From DQG towards DQG+T1+T2, one inequality at a time: doublet IrS, (11e, 7o)

The bond length is set to 2.05 Å. H is the Coulomb Hamiltonian of 11 electrons in the 7 natural orbitals of a ²B₁ CASSCF/def2-TZVP (core potential on Ir) solution, with 11 inner orbitals (7 a₁, 2 b₁, 2 b₂) kept full. This finite model is defined by its integrals in double precision, and its lower bounds say nothing about the continuum.

Orbitals (C2v labels; main atomic weights):
1 (a₁): σ on S; S 3s 75%, S 3p 19%
2 (b₁): π; S 3p 74%, Ir 5d 25%
3 (a₂), 4 (a₁): Ir 5dδ
5 (b₂): π; S 3p 53%, Ir 5d 46%
6 (b₁): π*; Ir 5d 74%, S 3p 25%
7 (b₂): π*; Ir 5d 54%, S 3p 45%

The determinant Φ with occupations |2222210⟩ and unpaired spins up lies at −500.9184 hartree. E is H's lowest doublet eigenvalue, in millihartree (mEh) from there, and −E will be called the correlation energy. Starting from the DQG lower bound, how much does each short violated inequality of type T1 or T2 buy?

Energy bounds are rounded outwards (lower ones down, upper ones up). The gaps and percentages that follow come from the printed numbers, and are rounded up where marked ≤.

⟨H⟩ is linear in the one- and two-electron density matrices (the moments), so its minimum under conditions that every state obeys is a lower bound, here certified in interval arithmetic. The minimizing moments are called the optimum. With annihilators a, occupations n = a†a and their total N, ⟨B†B⟩ ≥ 0 for any linear combination B of monomials aa (D), a†a† (Q) or a†a (G). For aaa (T1) or a†aa (T2), the three-electron terms cancel in ⟨B†B + BB†⟩ ≥ 0. With S_z = S = 1/2, the sum rules are ⟨X(N↑ − 6)⟩ = ⟨X(N↓ − 5)⟩ = ⟨XS₊⟩ = 0 for X = 1 or a†a.

Full CI (28 ²B₁ functions) gives a state Ψ with the leading weights |2222210⟩ 0.841, |2222012⟩ 0.063, |2122121⟩ 0.031, |2211221⟩ 0.027, |2222111⟩ 0.012, |2211122⟩ 0.010 and occupations 1.999, 1.959, 1.954, 1.954, 1.810, 1.077, 0.247. Ψ proves E ≤ −66.5198 and is numerically exact, so a lower bound's gap to that is its own slack. DQG gives E ≥ −69.10, a gap of 3.9% of the correlation energy, and DQG+T1+T2 gives E ≥ −66.5199 (≤ 0.00016%, in 2.9 s). Each step below finds a few monomials that expose a violation in the last optimum, imposes the condition on all their combinations (a small block of its matrix), and minimizes again. Progress is given as a share of the way from DQG to DQG+T1+T2. Moments are uncertified, and those of the DQG optimum include the occupations 1.999, 1.948, 1.947, 1.946, 1.808, 1.078, 0.274.

Step 1. The optimum violates T2 on orbitals 5 [π] and 6, 7 [π*]. For B = a†₆↑a₇↓a₅↓ (braces are anticommutators), {B†, B} = n₅↓(1−n₆↑)n₇↓ + (1−n₅↓)n₆↑(1−n₇↓) = n₆↑ − n₅↓n₆↑ + n₅↓n₇↓ − n₆↑n₇↓ has the mean 0.002 in Ψ, but −0.008 in that optimum. Then E ≥ −68.99, up by 0.11, and 4.3% of the way.

Step 2. The optimum violates T2 on orbitals 2, 5 [π] and 6, 7 [π*]. Take B₁ = a†₂↑a₇↓a₅↓ and B₂ = a†₆↑a₇↓a₅↓.
rounded mean of | Ψ | after step 1
{B₁†, B₁} = (1−n₂↑)n₅↓n₇↓ + n₂↑(1−n₅↓)(1−n₇↓) = n₂↑ − n₂↑n₅↓ − n₂↑n₇↓ + n₅↓n₇↓ | 0.008 | 0.000
{B₂†, B₂} = n₅↓(1−n₆↑)n₇↓ + (1−n₅↓)n₆↑(1−n₇↓) | 0.002 | 0.000
{B₁†, B₂} = −[n₅↓n₇↓ − (1−n₅↓)(1−n₇↓)]a†₆↑a₂↑ = (1 − n₅↓ − n₇↓)a†₆↑a₂↑ | −0.003 | −0.007
In the last column B₁ has a mean square of about zero, which by Cauchy–Schwarz leaves no room for such a cross term. For B = B₁ + B₂, ⟨B†B + BB†⟩ = 0.000 + 0.000 − 2×0.007 = −0.014, against 0.004 in Ψ. Then E ≥ −68.76, up by 0.23, and 13% of the way.

Step 3. The optimum violates T2 on orbitals 3 [Ir 5dδ], 5 [π] and 6, 7 [π*]. Take B₁ = a†₇↑a₅↓a₃↓, B₂ = a†₆↑a₆↓a₃↓ and B₃ = a†₃↑a₇↓a₅↓, with {B₂†, B₃} = 0.
rounded mean of | Ψ | after step 2
{B₁†, B₁} = n₃↓n₅↓(1−n₇↑) + (1−n₃↓)(1−n₅↓)n₇↑ = n₇↑ + n₃↓n₅↓ − n₃↓n₇↑ − n₅↓n₇↑ | 0.8430 | 0.8269
{B₂†, B₂} = n₃↓(1−n₆↑)n₆↓ + (1−n₃↓)n₆↑(1−n₆↓) | 0.0110 | 0.0079
{B₃†, B₃} = (1−n₃↑)n₅↓n₇↓ + n₃↑(1−n₅↓)(1−n₇↓) | 0.0140 | 0.0076
{B₁†, B₂} = −[n₃↓ + (1−n₃↓)]a†₅↓a†₆↑a₇↑a₆↓ = −a†₅↓a†₆↑a₇↑a₆↓ | 0.0831 | 0.0807
{B₁†, B₃} = [n₅↓ + (1−n₅↓)]a†₃↑a†₃↓a₇↓a₇↑ = a†₃↑a†₃↓a₇↓a₇↑ | −0.0493 | −0.0601
For B = B₁ − 5B₂ + 4B₃, the last column gives ⟨B†B + BB†⟩ = 0.8269 + 25×0.0079 + 16×0.0076 − 10×0.0807 − 8×0.0601 = −0.1418, against 0.1166 in Ψ. Then E ≥ −68.70, up by 0.06, and 16% of the way.

Step 4. The optimum violates T2 on orbitals 4 [Ir 5dδ], 5 [π] and 6, 7 [π*]. Take B₁ = a†₇↑a₅↓a₄↓, B₂ = a†₄↑a₇↓a₅↓ and B₃ = a†₆↑a₆↓a₄↓, with {B₂†, B₃} = 0.
rounded mean of | Ψ | after step 3
{B₁†, B₁} = n₄↓n₅↓(1−n₇↑) + (1−n₄↓)(1−n₅↓)n₇↑ = n₇↑ + n₄↓n₅↓ − n₄↓n₇↑ − n₅↓n₇↑ | 0.8429 | 0.8292
{B₂†, B₂} = (1−n₄↑)n₅↓n₇↓ + n₄↑(1−n₅↓)(1−n₇↓) | 0.0142 | 0.0090
{B₃†, B₃} = n₄↓(1−n₆↑)n₆↓ + (1−n₄↓)n₆↑(1−n₆↓) | 0.0111 | 0.0071
{B₁†, B₂} = [n₅↓ + (1−n₅↓)]a†₄↑a†₄↓a₇↓a₇↑ = a†₄↑a†₄↓a₇↓a₇↑ | −0.0502 | −0.0604
{B₁†, B₃} = −[n₄↓ + (1−n₄↓)]a†₅↓a†₆↑a₇↑a₆↓ = −a†₅↓a†₆↑a₇↑a₆↓ | 0.0831 | 0.0803
For B = B₁ + 4B₂ − 6B₃, the last column gives ⟨B†B + BB†⟩ = 0.8292 + 16×0.0090 + 36×0.0071 − 8×0.0604 − 12×0.0803 = −0.2180, against 0.0709 in Ψ. Then E ≥ −68.65, up by 0.05, and 17% of the way.

Step 5. The optimum violates T2 on orbitals 2 [π], 4 [Ir 5dδ], 5 [π] and 6, 7 [π*]. Take B₁ = a†₄↑a₇↓a₆↓, B₂ = a†₅↑a₄↓a₂↓ and B₃ = a†₇↑a₆↓a₄↓, with {B₁†, B₂} = 0.
rounded mean of | Ψ | after step 4
{B₁†, B₁} = (1−n₄↑)n₆↓n₇↓ + n₄↑(1−n₆↓)(1−n₇↓) = n₄↑ − n₄↑n₆↓ − n₄↑n₇↓ + n₆↓n₇↓ | 0.8465 | 0.8379
{B₂†, B₂} = n₂↓n₄↓(1−n₅↑) + (1−n₂↓)(1−n₄↓)n₅↑ | 0.0666 | 0.0666
{B₃†, B₃} = n₄↓n₆↓(1−n₇↑) + (1−n₄↓)(1−n₆↓)n₇↑ | 0.0135 | 0.0114
{B₁†, B₃} = [n₆↓ + (1−n₆↓)]a†₇↑a†₇↓a₄↓a₄↑ = a†₇↑a†₇↓a₄↓a₄↑ | −0.0502 | −0.0579
{B₂†, B₃} = −[n₄↓ + (1−n₄↓)]a†₂↓a†₇↑a₆↓a₅↑ = −a†₂↓a†₇↑a₆↓a₅↑ | 0.0263 | 0.0292
For B = B₁ − 4B₂ + 9B₃, the last column gives ⟨B†B + BB†⟩ = 0.8379 + 16×0.0666 + 81×0.0114 − 18×0.0579 − 72×0.0292 = −0.3177, against 0.2084 in Ψ. Then E ≥ −68.65, with no visible gain.

Step 6. The optimum violates T2 on orbitals 2 [π], 3 [Ir 5dδ], 5 [π] and 6, 7 [π*]. Take B₁ = a†₅↑a₃↓a₂↓ and B₂ = a†₇↑a₆↓a₃↓.
rounded mean of | Ψ | after step 5
{B₁†, B₁} = n₂↓n₃↓(1−n₅↑) + (1−n₂↓)(1−n₃↓)n₅↑ = n₅↑ + n₂↓n₃↓ − n₂↓n₅↑ − n₃↓n₅↑ | 0.0665 | 0.0670
{B₂†, B₂} = n₃↓n₆↓(1−n₇↑) + (1−n₃↓)(1−n₆↓)n₇↑ | 0.0134 | 0.0108
{B₁†, B₂} = −[n₃↓ + (1−n₃↓)]a†₂↓a†₇↑a₆↓a₅↑ = −a†₂↓a†₇↑a₆↓a₅↑ | 0.0263 | 0.0293
In the last column the cross term's size exceeds the Cauchy–Schwarz limit √(0.0670×0.0108) = 0.0269. For B = B₁ − 2B₂, ⟨B†B + BB†⟩ = 0.0670 + 4×0.0108 − 4×0.0293 = −0.0070, against 0.0149 in Ψ. Then E ≥ −68.65, with no visible gain.

Step 7. The optimum violates T2 on orbitals 2, 5 [π] and 6, 7 [π*]. Take B₁ = a†₆↓a₅↓a₅↑, B₂ = a†₆↓a₇↓a₅↑ and B₃ = a†₂↓a₇↓a₅↑.
rounded mean of | Ψ | after step 6
{B₁†, B₁} = n₅↑n₅↓(1−n₆↓) + (1−n₅↑)(1−n₅↓)n₆↓ = n₆↓ + n₅↑n₅↓ − n₅↑n₆↓ − n₅↓n₆↓ | 0.8530 | 0.8445
{B₂†, B₂} = n₅↑(1−n₆↓)n₇↓ + (1−n₅↑)n₆↓(1−n₇↓) | 0.0280 | 0.0294
{B₃†, B₃} = (1−n₂↓)n₅↑n₇↓ + n₂↓(1−n₅↑)(1−n₇↓) | 0.0161 | 0.0177
{B₁†, B₂} = [n₅↑(1−n₆↓) − (1−n₅↑)n₆↓]a†₅↓a₇↓ = (n₅↑ − n₆↓)a†₅↓a₇↓ | −0.0263 | −0.0285
{B₁†, B₃} = −[n₅↑ + (1−n₅↑)]a†₂↓a†₅↓a₇↓a₆↓ = −a†₂↓a†₅↓a₇↓a₆↓ | 0.0882 | 0.1089
{B₂†, B₃} = −[n₅↑n₇↓ − (1−n₅↑)(1−n₇↓)]a†₂↓a₆↓ = (1 − n₅↑ − n₇↓)a†₂↓a₆↓ | −0.0151 | −0.0189
For B = B₁ − 3B₂ − 7B₃, the last column gives ⟨B†B + BB†⟩ = 0.8445 + 9×0.0294 + 49×0.0177 + 6×0.0285 − 14×0.1089 − 42×0.0189 = −0.1710, against 0.1827 in Ψ. Then E ≥ −68.64, up by 0.01, and 18% of the way.

Step 8. The optimum violates T2 on orbitals 2 [π], 3 [Ir 5dδ], 5 [π] and 6, 7 [π*]. Take B₁ = a†₃↑a₇↓a₆↓, B₂ = a†₅↑a₃↓a₂↓ and B₃ = a†₇↑a₆↓a₃↓, with {B₁†, B₂} = 0.
rounded mean of | Ψ | after step 7
{B₁†, B₁} = (1−n₃↑)n₆↓n₇↓ + n₃↑(1−n₆↓)(1−n₇↓) = n₃↑ − n₃↑n₆↓ − n₃↑n₇↓ + n₆↓n₇↓ | 0.8463 | 0.8356
{B₂†, B₂} = n₂↓n₃↓(1−n₅↑) + (1−n₂↓)(1−n₃↓)n₅↑ | 0.0665 | 0.0672
{B₃†, B₃} = n₃↓n₆↓(1−n₇↑) + (1−n₃↓)(1−n₆↓)n₇↑ | 0.0134 | 0.0127
{B₁†, B₃} = [n₆↓ + (1−n₆↓)]a†₇↑a†₇↓a₃↓a₃↑ = a†₇↑a†₇↓a₃↓a₃↑ | −0.0493 | −0.0584
{B₂†, B₃} = −[n₃↓ + (1−n₃↓)]a†₂↓a†₇↑a₆↓a₅↑ = −a†₂↓a†₇↑a₆↓a₅↑ | 0.0263 | 0.0292
For B = B₁ − 4B₂ + 9B₃, the last column gives ⟨B†B + BB†⟩ = 0.8356 + 16×0.0672 + 81×0.0127 − 18×0.0584 − 72×0.0292 = −0.2141, against 0.2147 in Ψ. Then E ≥ −68.62, up by 0.02, and 19% of the way.

Some later steps, taken in the same way:
step | type | the block's lowest eigenvalue | E ≥ | of the way | gap over −E
10 | T2 | −0.0030 | −68.59 | 20% | 3.1%
15 | T2 | −0.00092 | −68.51 | 23% | 3.0%
20 | T2 | −0.0016 | −68.46 | 25% | 2.9%
30 | T2 | −0.00026 | −68.42 | 26% | 2.9%
40 | T2 | −0.00024 | −68.40 | 27% | 2.8%

At step 10, withdrawing the block of step 1, 2, 3, 4, 5, 6, 7 or 8 would cost under 0.01, 0.10, 0.05, 0.04, under 0.01, under 0.01, 0.02 or 0.02 mEh. After step 40, the whole matrices still have an eigenvalue of −0.0050 in T1 and −0.0088 in T2.